C–H stretches of 1,1-dichloroethylene with 3 quanta

In 1,1-dichloroethylene (SMILES C=C(Cl)Cl), take 2 C–H bonds that share their C atom, and no other motion. With Δrᵢ a bond's extension and Morse parameters a = 1.91 Å⁻¹, let xᵢ = aᵢΔrᵢ ∈ ℝ, pᵢ = −i∂/∂xᵢ and yᵢ = 1 − exp(−xᵢ). Masses, angles and B3LYP/def2-SVP force constants, rounded, give in cm⁻¹

H = 66.1(p₁² + p₂²) − 5.03p₁p₂ + 39500(y₁² + y₂²) − 40y₁y₂.

With eigenvalues E₀ ≤ E₁ ≤ … counted by multiplicity, enclose the cluster E₆ to E₉, in which the bonds share 3 quanta. All claims are about this model, not about experiment.

Bounds, including derived ones and the highest Ritz value, are rounded outwards (lower ones down, upper ones up), and the fraction paid for each cross term is rounded up. Percentages come from the printed numbers.

Uncoupled, the Morse levels are 3231.687(v + ½) − 66.1(v + ½)². In products of those states the cluster's diagonal energies are 12100.4 for |30⟩, |03⟩; 12364.6 for |21⟩, |12⟩. Moving one quantum gives elements such as ⟨30|H|21⟩ = −94.6 and ⟨21|H|12⟩ = −109.5; for harmonic bonds 1 and 2 with a single quantum it would be −2.515·24.45 − 20/24.45 = −62.3, where 24.45 is √(39500/66.1). The eigenvalues of this block are the usual local-mode estimate, and are not bounds.

To count levels, pay for each cross term out of its two squares (2|ab| ≤ a² + b²). That leaves 0.961 of the pᵢ² terms and 0.999 of the yᵢ² terms, so H is at least a sum of Morse oscillators with levels 3166.458(v + ½) − 63.5221(v + ½)². It gives E₆ ≥ 11871.8, which is 178 too low. But it has just 10 states with at most 3 quanta, and the lowest of the others, |04⟩, proves E₁₀ ≥ 14530.

That is 2034 above the highest Ritz value in those 10 products, 12495.94, so Temple's inequality, with that Ritz vector's variance, gives E₉ ≥ 12487.26. For the other levels it would divide by spacings inside the cluster. Lehmann's method needs only the outer gap: if (H − λ)(H − 14530) is negative on a j-dimensional space, then E_(10−j) > λ. The table gives the distance between Lehmann's and Ritz's bounds before rounding (but with their floating-point margins), for three levels and for the widest in the cluster, which is also given relative to the cluster's spread of 442.

quanta in the basis | functions | E₀ | E₆ | E₉ | widest | widest/spread | time
≤ 3 | 10 | 0.0018 | 5.7 | 8.7 | 9.2 | 2.1% | 20 ms
≤ 5 | 21 | 1.6×10⁻⁵ | 1.2 | 0.47 | 1.2 | 0.27% | 30 ms
≤ 7 | 36 | 4.9×10⁻⁷ | 0.021 | 0.011 | 0.021 | 0.0048% | 30 ms
≤ 9 | 55 | 1.8×10⁻⁷ | 0.00054 | 0.00036 | 0.00061 | 0.00014% | 40 ms

The best enclosures are 3198.06607 ≤ E₀ ≤ 3198.06608 and the following. The last column is the Ritz state's weight on products with all quanta in one bond, uncertified.

level | enclosure | block's eigenvalue | which is | weight
E₆ | [12050.2417, 12050.2423] | 12052.25 | too high | 0.81
E₇ | [12077.5126, 12077.5133] | 12079.72 | too high | 0.95
E₈ | [12300.5315, 12300.5322] | 12303.16 | too high | 0.19
E₉ | [12492.7173, 12492.7178] | 12494.93 | too high | 0.05

The same calculation encloses the lower clusters. The lowest 2 levels of a cluster span [117.03, 117.04] with 1 quantum, [69.078, 69.079] with 2 and [27.270, 27.272] with 3. So for these C–H bonds the span provably shrinks from 1 to 3 quanta.

Gaps and ratios use the printed bounds unless stated. Intermediate decimals and uncertified values are each rounded from full precision.